Proving Temple's hypothesis for ¹Ag and ³B₃u in Li₂H₂⁶⁺ (square, R = 0.8 bohr)

Two electrons move in the continuum around fixed nuclei: Li(1), H(1), Li(2) and H(2) go round a square of side R, where R = 0.8. In atomic units Ĥ = h₁ + h₂ + 1/r₁₂, with h = −∇²/2 − 3/r_Li(1) − 1/r_H(1) − 3/r_Li(2) − 1/r_H(2). Energies omit the nuclear repulsion, 4·3/0.8 + 1/1.1314 + 9/1.1314 ≈ 23.839. The point group is D2h, with Li(1) at (0.57, 0, 0), H(1) at (0, 0.57, 0), Li(2) at (−0.57, 0, 0) and H(2) at (0, −0.57, 0). In each of the sectors ¹Ag (totally symmetric) and ³B₃u (transforming like x), the levels are E₀ ≤ E₁ ≤ …, with each multiplet counted once. How much repulsion must a bound on E₁ keep for Temple's inequality to bound E₀?

Bounds are rounded outwards (lower ones and ρ down, upper ones up). Gaps and widths come from the printed numbers, and the gaps are rounded up.

For a normalized ψ of K symmetrized correlated Gaussians, λ = ⟨Ĥ⟩ is an upper bound and r = (Ĥ − λ)ψ is the residual. If λ < ρ ≤ E₁, then (Ĥ − E₀)(Ĥ − ρ) ≥ 0, which gives Temple's E₀ ≥ λ − ‖r‖²/(ρ − λ). Even with half its kinetic energy, h is certified to stay above −15.3. So with T the electrons' kinetic energy and any s > 0, Ĥ + c ≥ (T + s)/2 for c = 30.6 + s/2. Dividing the product by Ĥ + c discounts the residual's short wavelengths, and gives the weighted bound E₀ ≥ λ − μ(ρ + c)/(ρ − λ) for a certified μ ≥ 2⟨r|(T + s)⁻¹|r⟩. Both norms are rounded up far enough to cover the rounding of λ.

The states of h below −1.56 are counted by the eigenvalues above 1 of its Birman–Schwinger kernel. Expanding that in 2024 Sturmians, with a bound on the rest, shows that eigenvalue number 30 is at most 0.963, so there are only 29: 7×ag + 5×b₃u + 5×b₂u + 5×b₁u + 2×b₁g + 2×b₂g + 2×b₃g + au. Gaussian orbitals |i⟩ approximate those, and 4×ag + b₁g + 2×b₂u + b₂g + 2×b₃u + b₃g + b₁u more, marked °, allow for correlation. Bounds on their residuals prove h ≥ Σ eᵢ|i⟩⟨i| − 1.56(1 − P), where P projects on all 41. These are the main ones used below, with their radius about the centre of charge, their mean inverse distance from each kind of centre (which shows where they sit) and their e:

orbital | √⟨r²⟩ | ⟨1/r_Li(1)⟩ | ⟨1/r_H(1)⟩ | e
1ag | 0.651 | 1.96 | 1.45 | −10.532
1b₃u | 0.773 | 2.17 | 1.19 | −8.653
2ag | 1.1 | 1.31 | 1.18 | −4.486
3ag | 1.5 | 0.86 | 0.82 | −4.262
2b₃u | 1.8 | 0.82 | 0.65 | −3.474
5ag | 2.5 | 0.58 | 0.54 | −2.319
5b₃u | 3.2 | 0.46 | 0.39 | −1.933
7b₃u° | 1.7 | 1.86 | 0.94 | −0.449

Without repulsion a configuration has its bare energy, the sum of its e. A state with an electron outside P is only known to lie above −10.532 − 1.56 = −12.092, a ceiling on every bound from these orbitals. Bazley's projection restores part of the repulsion: by Cauchy–Schwarz, 1/r₁₂ is at least the operator that is (Q r₁₂ Q)⁻¹ on a set Q of configurations and 0 elsewhere, so that replacement lowers every level. A bound is set either by an eigenvalue of the matrix inside Q or by something left outside. Q starts from the lowest two configurations. Each later step adds the lowest one outside if that holds the bound down, and otherwise the one that gains most at that step. The first few give a certificate: with their bare energies D on a diagonal and a rounded matrix M ≥ Q r₁₂ Q, completing squares in D + M⁻¹ − x leaves as many negative ones as there are eigenvalues below x. That is done with the exact M⁻¹ and shown rounded, without terms under 0.0005, and rounding M and x can leave it a little below the table's row for the same configurations. The conclusions use each table's last row, and not these short certificates. Each table also shows how far below λ the two bounds on E₀ fall with that ρ, rounded up.

¹Ag has 11·12/2 (ag⊗ag) + 7·8/2 (b₃u⊗b₃u) + 7·8/2 (b₂u⊗b₂u) + 6·7/2 (b₁u⊗b₁u) + 3·4/2 (b₁g⊗b₁g) + 3·4/2 (b₂g⊗b₂g) + 3·4/2 (b₃g⊗b₃g) + 1·2/2 (au⊗au) = 162 configurations. With K = 128 (39 s), λ = −19.6102169, ‖r‖² = 0.606, s = 5, c = 33.1 and μ = 1.48×10⁻⁵.

added to Q | its bare energy | ρ set by | ρ | ρ − λ | Temple gap | weighted gap
nothing |  | (1b₃u)² | −17.306 | 2.3042169 | 0.263 | 0.0001015
(1ag)² | −10.532 − 10.532 = −21.064 | (1b₃u)² | −17.306 | 2.3042169 | 0.263 | 0.0001015
(1b₃u)² | −8.653 − 8.653 = −17.306 | Q's matrix | −16.171 | 3.4392169 | 0.177 | 0.0000729
1ag 2ag | −10.532 − 4.486 = −15.018 | Q's matrix | −16.140 | 3.4702169 | 0.175 | 0.0000724
1b₃u 2b₃u | −8.653 − 3.474 = −12.127 | Q's matrix | −16.114 | 3.4962169 | 0.174 | 0.0000720
1b₃u 7b₃u° | −8.653 − 0.449 = −9.102 | Q's matrix | −16.097 | 3.5132169 | 0.173 | 0.0000717
1b₃u 5b₃u | −8.653 − 1.933 = −10.586 | Q's matrix | −16.081 | 3.5292169 | 0.172 | 0.0000714
all 162 |  | Q's matrix | −15.957 | 3.6532169 | 0.166 | 0.0000695

Dropping the repulsion already gives ρ > λ. For the first three, with x = −16.142:

rows of M | rows of M⁻¹, to four decimals | diagonal of D + M⁻¹ − x
0.841  −0.245  0.063 | 1.2829  0.3215  −0.0021 | −3.6391
−0.245  0.976  −0.244 | 0.3215  1.1629  0.2303 | −0.0011
0.063  −0.244  1.144 | −0.0021  0.2303  0.9234 | 2.0474

The quadratic form is about −3.639(v₁ − 0.088v₂ + 0.001v₃)² + 2.047(v₃ + 0.112v₂)² + 0.0014v₂². Outside Q nothing is below 1ag 3ag at −14.794, so E₁ ≥ −16.142, against the table's −16.140.

³B₃u has 11·7 (ag⊗b₃u) + 7·3 (b₂u⊗b₁g) + 6·3 (b₁u⊗b₂g) + 3·1 (b₃g⊗au) = 119 configurations. With K = 128 (38 s), λ = −18.2339208, ‖r‖² = 0.566, s = 5, c = 33.1 and μ = 7.69×10⁻⁶.

added to Q | its bare energy | ρ set by | ρ | ρ − λ | Temple gap | weighted gap
nothing |  | 1ag 2b₃u | −14.006 | 4.2279208 | 0.134 | 0.0000348
1ag 1b₃u | −10.532 − 8.653 = −19.185 | 1ag 2b₃u | −14.006 | 4.2279208 | 0.134 | 0.0000348
1ag 2b₃u | −10.532 − 3.474 = −14.006 | Q's matrix | −13.440 | 4.7939208 | 0.119 | 0.0000316
1ag 5b₃u | −10.532 − 1.933 = −12.465 | Q's matrix | −13.425 | 4.8089208 | 0.118 | 0.0000315
1ag 7b₃u° | −10.532 − 0.449 = −10.981 | Q's matrix | −13.406 | 4.8279208 | 0.118 | 0.0000314
1b₃u 3ag | −8.653 − 4.262 = −12.915 | Q's matrix | −13.401 | 4.8329208 | 0.118 | 0.0000314
1b₃u 5ag | −8.653 − 2.319 = −10.972 | Q's matrix | −13.398 | 4.8359208 | 0.118 | 0.0000314
all 119 |  | Q's matrix | −13.379 | 4.8549208 | 0.117 | 0.0000313

Dropping the repulsion already gives ρ > λ. For the first three, with x = −13.426:

rows of M | rows of M⁻¹, to four decimals | diagonal of D + M⁻¹ − x
1.165  −0.143  −0.061 | 0.8692  0.0762  0.0276 | −4.8898
−0.143  1.787  −0.427 | 0.0762  0.5854  0.0823 | 0.0054
−0.061  −0.427  3.094 | 0.0276  0.0823  0.3351 | 1.2961

The quadratic form is about −4.890(v₁ − 0.016v₂ − 0.006v₃)² + 1.296(v₃ + 0.064v₂)² + 0.0013v₂². Outside Q nothing is below 1b₃u 2ag at −13.139, so E₁ ≥ −13.426, against the table's −13.425.

Below, E₀ is enclosed by λ and the smallest gap. Separate Ritz calculations bound E₁ from above. The width of E₀'s enclosure is given relative to the ionization energy (the ion's ground energy, from a separate trial function, less this level's upper bound: −10.530 + 19.610 = 9.080 for ¹Ag, −10.530 + 18.233 = 7.703 for ³B₃u).

sector | leading configurations of E₀ → E₁ (uncertified) | E₀ | width | E₁ | E₁ − E₀
¹Ag | (1ag)² (97%) → (1b₃u)² (94%) | [−19.6102864, −19.6102169] | 0.00077% | [−15.957, −15.866] | [3.653, 3.745]
³B₃u | 1ag 1b₃u (over 99%) → 1ag 2b₃u (98%) | [−18.2339521, −18.2339208] | 0.00041% | [−13.379, −13.366] | [4.854, 4.868]

The second Ritz value of ψ's Gaussians, −15.860 in ¹Ag and −13.269 in ³B₃u, is above E₁ and would be a false ρ. The lowest triplet is ³B₃u, as the same methods give ³B₂u ≥ −15.562, ³B₁u ≥ −14.899, ³Ag ≥ −14.082 and at least −13.691 in every other sector.